Landau levels with both Rashba and Dresselhaus coupling

An electron in the continuum plane has H = ½π² + (σ_xπ_y − σ_yπ_x) + 0.3(σ_xπ_x − σ_yπ_y), with π = p + 0.25(−y, x) for a field B = 0.5, Pauli matrices σ and ħ = m = e = 1. With n the Landau index, the parity (−1)ⁿσ_z is conserved. Enclose E, the lowest Landau level of parity −1.

Bounds, including intermediate ones, are rounded outwards (lower ones down, upper ones up). Relative gaps and percentages come from the printed numbers.

The state (n, σ_z) has energy ½(n + ½). The Rashba term joins (n, ↑) to (n + 1, ↓), with the squared element 2·0.5·1²(n + 1) = (n + 1). The Dresselhaus term joins (n, ↓) to (n + 1, ↑), with 0.09(n + 1). The sector is a chain with energies aᵢ and bonds bᵢ from i to i + 1:
i | n, spin | aᵢ | bᵢ²
0 | 0, ↓ | 0.25 | 0.09
1 | 1, ↑ | 0.75 | 2
2 | 2, ↓ | 1.25 | 0.27
3 | 3, ↑ | 1.75 | 4
4 | 4, ↓ | 2.25 | 0.45
5 | 5, ↑ | 2.75 | 6
6 | 6, ↓ | 3.25 | 0.63
7 | 7, ↑ | 3.75 | 8
8 | 8, ↓ | 4.25 | 0.81
9 | 9, ↑ | 4.75 | 10
10 | 10, ↓ | 5.25 | 0.99
11 | 11, ↑ | 5.75 | 12

Completing the square on the lowering operator leaves 0.25 − 2 = −1.75 for ↑ and 0.25 − 0.18 = 0.07 for ↓, so H ≥ −1.75.

Cutting the chain gives upper bounds. For lower bounds, Cauchy–Schwarz trades each bond b of the tail for shifts −w and −b²/w of its two sites. If the tail then stays above ε, there are at most as many levels below ε as negative pivots dᵢ = aᵢ − ε − bᵢ²/dᵢ₊₁.

Keep 5 sites, with w alternating between 0.33 and 2 from b₄ on. Site 5 becomes 2.75 − 2 − 0.45/0.33 ≥ −0.614, and site 6 becomes 3.25 − 0.33 − 6/2 ≥ −0.080. Every two sites these rise by 0.45 and 0. At ε = −0.636:
  d₄ = 2.886 − 0.33 ≈ 2.556
  d₃ = 2.386 − 4/2.556 ≈ 0.821055
  d₂ = 1.886 − 0.27/0.821055 ≈ 1.557155
  d₁ = 1.386 − 2/1.557155 ≈ 0.101606
  d₀ = 0.886 − 0.09/0.101606 ≈ 0.00023
With no negative pivots, E ≥ −0.636. The plain cut at ε = −0.614 has
  d₄ = 2.864
  d₃ = 2.364 − 4/2.864 ≈ 0.96735
  d₂ = 1.864 − 0.27/0.96735 ≈ 1.58489
  d₁ = 1.364 − 2/1.58489 ≈ 0.10208
  d₀ = 0.864 − 0.09/0.10208 ≈ −0.018
With one negative pivot, E ≤ −0.614.

Keep 10 sites, with w alternating between 2 and 0.23 from b₉ on. Site 10 becomes 5.25 − 0.23 − 10/2 ≥ 0.020000, and site 11 becomes 5.75 − 2 − 0.99/0.23 ≥ −0.554348. Every two sites these rise by 0 and 0.22. At ε = −0.630545:
  d₉ = 5.380545 − 2 ≈ 3.380545
  d₈ = 4.880545 − 0.81/3.380545 ≈ 4.6409387
  d₇ = 4.380545 − 8/4.6409387 ≈ 2.6567558
  d₆ = 3.880545 − 0.63/2.6567558 ≈ 3.64341368
  d₅ = 3.380545 − 6/3.64341368 ≈ 1.73373777
  d₄ = 2.880545 − 0.45/1.73373777 ≈ 2.62099018
  d₃ = 2.380545 − 4/2.62099018 ≈ 0.85440422
  d₂ = 1.880545 − 0.27/0.85440422 ≈ 1.56453532
  d₁ = 1.380545 − 2/1.56453532 ≈ 0.10221017
  d₀ = 0.880545 − 0.09/0.10221017 ≈ 0.0000064
With no negative pivots, E ≥ −0.630545. The plain cut at ε = −0.630530 has
  d₉ = 5.38053
  d₈ = 4.88053 − 0.81/5.38053 ≈ 4.7299872
  d₇ = 4.38053 − 8/4.7299872 ≈ 2.6891935
  d₆ = 3.88053 − 0.63/2.6891935 ≈ 3.646259019
  d₅ = 3.38053 − 6/3.646259019 ≈ 1.73500784
  d₄ = 2.88053 − 0.45/1.73500784 ≈ 2.62116518
  d₃ = 2.38053 − 4/2.62116518 ≈ 0.85449111
  d₂ = 1.88053 − 0.27/0.85449111 ≈ 1.56455246
  d₁ = 1.38053 − 2/1.56455246 ≈ 0.1022092
  d₀ = 0.88053 − 0.09/0.1022092 ≈ −0.000017
With one negative pivot, E ≤ −0.630530.

In exact arithmetic, with gaps relative to the cyclotron energy 0.5:
sites | first w | lower | upper | relative gap | seconds
1 | 1.6 | −1.4 | 0.3 | 3.4 | 0.02
2 | 2 | −1.4 | 0.2 | 3.2 | 0.03
3 | 0.56 | −0.74 | −0.50 | 0.48 | 0.03
4 | 2 | −0.74 | −0.55 | 0.38 | 0.03
5 | 0.33 | −0.636 | −0.614 | 0.044 | 0.03
6 | 2 | −0.636 | −0.622 | 0.028 | 0.03
8 | 2 | −0.63069 | −0.63011 | 0.0012 | 0.04
10 | 2 | −0.630545 | −0.630530 | 3.0e-5 | 0.04
12 | 2 | −0.63054224 | −0.63054202 | 4.4e-7 | 0.04
15 | 0.22 | −0.63054220787 | −0.63054220778 | 1.8e-10 | 0.04

The eigenstate's weights on sites 0 to 9 are about 0.04736, 0.40800, 0.33336, 0.12329, 0.07179, 0.01074, 0.00486, 4.3e-4, 1.6e-4 and 9.9e-6 (uncertified). They give ⟨σ_z⟩ ≈ 0.085. Second-order perturbation theory from site 0 gives 0.25 − 0.09/0.5 ≈ 0.070, which is above the best upper bound by 140% of 0.5.

The first three levels of each parity:
parity | level | lower | upper
+1 | 1 | −0.67263 | −0.67262
+1 | 2 | −0.32949 | −0.32948
+1 | 3 | 0.14268 | 0.14269
−1 | 1 | −0.63055 | −0.63054
−1 | 2 | −0.15081 | −0.15080
−1 | 3 | 0.29272 | 0.29273
The ground level has parity +1, and the first gap lies between 0.04207 and 0.04209.